Contact forces on a line: energy bounds for AAB, AAC and AABC with masses 2 : 3 : 3

Particles on a continuous line, at zero total momentum, have H = Σpᵢ²/2mᵢ − Σgᵢⱼ δ(xᵢ − xⱼ), with ħ = 1, masses m_A = 2, m_B = 3 and m_C = 3, and couplings g_AA = 3, g_AB = 1, g_AC = 1 and g_BC = 4. Like particles are bosons. Bound the bottom E of the spectrum of AAB, AAC and AABC, and test its stability.

Bounds given as decimals are rounded outwards (lower ones down, upper ones up), and decimal values of ε down. Percentages come from the printed numbers.

Pairs. If the kinetic energy is shared out as Σaᵢⱼpᵢⱼ², with pᵢⱼ conjugate to xᵢ − xⱼ, each attractive pair contributes at least −g²/4a. With μ the reduced mass, the naive a = 1/[2μ(N − 1)], for N particles, drops the pairs' overall motion, and Hall and Post's a = (mᵢ + mⱼ)/(2μΣm) does not. Their optimized version also mixes spectators' momenta into each pᵢⱼ (particles are numbered alphabetically). Percentages are gaps to the best upper bound, relative to its size.
For AAB, the attractive pairs AA and AB get a = (1/4, 5/24) and E ≥ −9 + 2 × (−6/5) = −57/5 (68%), or a = (2/7, 25/84) and E ≥ −63/8 + 2 × (−21/25) ≥ −9.555 (40%). With p₁₂ = (p₁ − p₂)/2 and p₁₃ = (p₁ − p₃)/2 + (1/5)p₂, the shares can be a = (0.46366, 0.20184), rounded down, and E ≥ −7.330 (7.7%).
For AAC, the attractive pairs AA and AC get a = (1/4, 5/24) and E ≥ −9 + 2 × (−6/5) = −57/5 (68%), or a = (2/7, 25/84) and E ≥ −63/8 + 2 × (−21/25) ≥ −9.555 (40%). With p₁₂ = (p₁ − p₂)/2 and p₁₃ = (p₁ − p₃)/2 + (1/5)p₂, the shares can be a = (0.46366, 0.20184), rounded down, and E ≥ −7.330 (7.7%).
For AABC, the attractive pairs AA, AB, AC and BC get a = (1/6, 5/36, 5/36, 1/9) and E ≥ −27/2 + 2 × (−9/5) + 2 × (−9/5) − 36 = −567/10 (134%), or a = (1/5, 5/24, 5/24, 1/5) and E ≥ −45/4 + 2 × (−6/5) + 2 × (−6/5) − 20 = −721/20 (49%). With p₁₂ = (p₁ − p₂)/2, p₁₃ = (p₁ − p₃)/2 − (3/10)p₄, p₁₄ = (p₁ − p₄)/2 − (3/10)p₃ and p₃₄ = (p₃ − p₄)/2, the shares can be a = (0.37672, 0.12327, 0.12327, 0.31360), rounded down, and E ≥ −26.84 (11%).

Orderings. Cut space into the orderings of the particles, and split each contact's g into shares y and y′ for the two orderings that meet there. In one ordering, give the particles numbers u that step up by y from left to right. Completing the squares |∂ᵢΨ + 2mᵢuᵢΨ|², with Σmu shifted to 0, absorbs those shares and leaves the energy ε = −2[Σmu² − (Σmu)²/Σm], so E ≥ min ε. One choice is y = g/2. Another is Barta's, 2mᵢuᵢ = −∂ᵢ ln ψ for ψ = exp(−Σκᵢⱼ|xᵢ − xⱼ|) with κ = μg, and then ε is ψ's local energy. Mirror images are counted together.
For AAB, κ = 3 (AA) and 6/5 (AB).
ordering | ε for y = g/2 | 2mu from ψ | its ε
AAB | −69/7 | −21/5, 9/5, 12/5 | −309/50
ABA | −2 | −21/5, 0, 21/5 | −441/50
Halving is limited by AAB, where u = (0, 3/2, 2) and E ≥ −2[33/2 − 9²/7] = −69/7 (45%). Barta's choice is limited by ABA, and gives E ≥ −441/50 (30%).
For AAC, κ = 3 (AA) and 6/5 (AC).
ordering | ε for y = g/2 | 2mu from ψ | its ε
AAC | −69/7 | −21/5, 9/5, 12/5 | −309/50
ACA | −2 | −21/5, 0, 21/5 | −441/50
Halving is limited by AAC, where u = (0, 3/2, 2) and E ≥ −2[33/2 − 9²/7] = −69/7 (45%). Barta's choice is limited by ACA, and gives E ≥ −441/50 (30%).
For AABC, κ = 3 (AA), 6/5 (AB), 6/5 (AC) and 6 (BC).
ordering | ε for y = g/2 | 2mu from ψ | its ε
AABC | −204/5 | −27/5, 3/5, −18/5, 42/5 | −213/10
AACB | −204/5 | −27/5, 3/5, −18/5, 42/5 | −213/10
ABAC | −31/5 | −27/5, −6, 3, 42/5 | −273/10
ABCA | −30 | −27/5, −6, 6, 27/5 | −1329/50
ACAB | −31/5 | −27/5, −6, 3, 42/5 | −273/10
BAAC | −93/4 | −42/5, −3, 3, 42/5 | −1401/50
Halving is limited by AABC, where u = (0, 3/2, 2, 4) and E ≥ −2[129/2 − 21²/10] = −204/5 (68%). Barta's choice is limited by BAAC, and gives E ≥ −1401/50 (16%).

Best shares. Maximizing min ε, with y + y′ ≥ g at each contact, is a convex problem, whose solution is rounded here. The last column compares its multipliers with the orderings' probabilities in the best one-term trial state, each rounded so that they add up to 1. For AAB:
ordering | y | ε | probability
AAB | 1.5, 0.076 | −6.840 | 0.723 / 0.757
ABA | 0.924, 0.924 | −6.831 | 0.277 / 0.243
So E ≥ −6.840, and with six decimals in y, E ≥ −6.837 (0.49%, 0.05 s).
For AAC:
ordering | y | ε | probability
AAC | 1.5, 0.076 | −6.840 | 0.723 / 0.757
ACA | 0.924, 0.924 | −6.831 | 0.277 / 0.243
So E ≥ −6.840, and with six decimals in y, E ≥ −6.837 (0.49%, 0.01 s).
For AABC:
ordering | y | ε | probability
AABC | 1.5, −0.475, 2 | −24.31 | 0.222 / 0.242
AACB | 1.5, −0.475, 2 | −24.31 | 0.222 / 0.241
ABAC | 0.465, 1.475, 0.76 | −24.32 | 0.128 / 0.123
ABCA | 0.24, 2, 0.24 | −24.31 | 0.211 / 0.192
ACAB | 0.465, 1.475, 0.76 | −24.32 | 0.128 / 0.123
BAAC | 0.535, 1.5, 0.535 | −24.32 | 0.089 / 0.079
So E ≥ −24.32, and with six decimals in y, E ≥ −24.307 (0.33%, 0.03 s).

Upper bounds. The state exp(−Σ c × gap between neighbours) is continuous if each rate c depends only on the two groups that the gap separates, and an ordering then has weight Π1/c, as does its mirror image.
For AAB, ψ has c = 21/5 (A|AB) and 12/5 (B|AA), and the weighted mean of its ε gives E ≤ −203/30. Rates (4.2, 2.7) give −6.793, and a sum of six such terms gives −6.804 (0.2 s).
For AAC, ψ has c = 21/5 (A|AC) and 12/5 (C|AA), and the weighted mean of its ε gives E ≤ −203/30. Rates (4.2, 2.7) give −6.793, and a sum of six such terms gives −6.804 (0.2 s).
For AABC, ψ has c = 27/5 (A|ABC), 42/5 (B|AAC), 42/5 (C|AAB), 24/5 (AA|BC) and 57/5 (AB|AC), and the weighted mean of its ε gives E ≤ −24.04. Rates (5.5, 8.6, 8.6, 5.6, 11) give −24.160, and a sum of six such terms gives −24.226 (1.4 s).

Result. The same method bounds the fragments, whose energies are the break-up thresholds. For AAB, −6.837 ≤ E ≤ −6.804. The thresholds obey E(AA) ≥ −9/2 and E(AB) ≥ −3/5, so AAB is stable by at least 2.3. For AAC, −6.837 ≤ E ≤ −6.804. The thresholds obey E(AA) ≥ −9/2 and E(AC) ≥ −3/5, so AAC is stable by at least 2.3. For AABC, −24.307 ≤ E ≤ −24.226. The thresholds obey E(BC) + E(AA) ≥ −16.500, E(ABC) ≥ −14.446, E(AAB) ≥ −6.837 and E(AAC) ≥ −6.837, and the rest are no lower than the last, so AABC is stable by at least 7.7.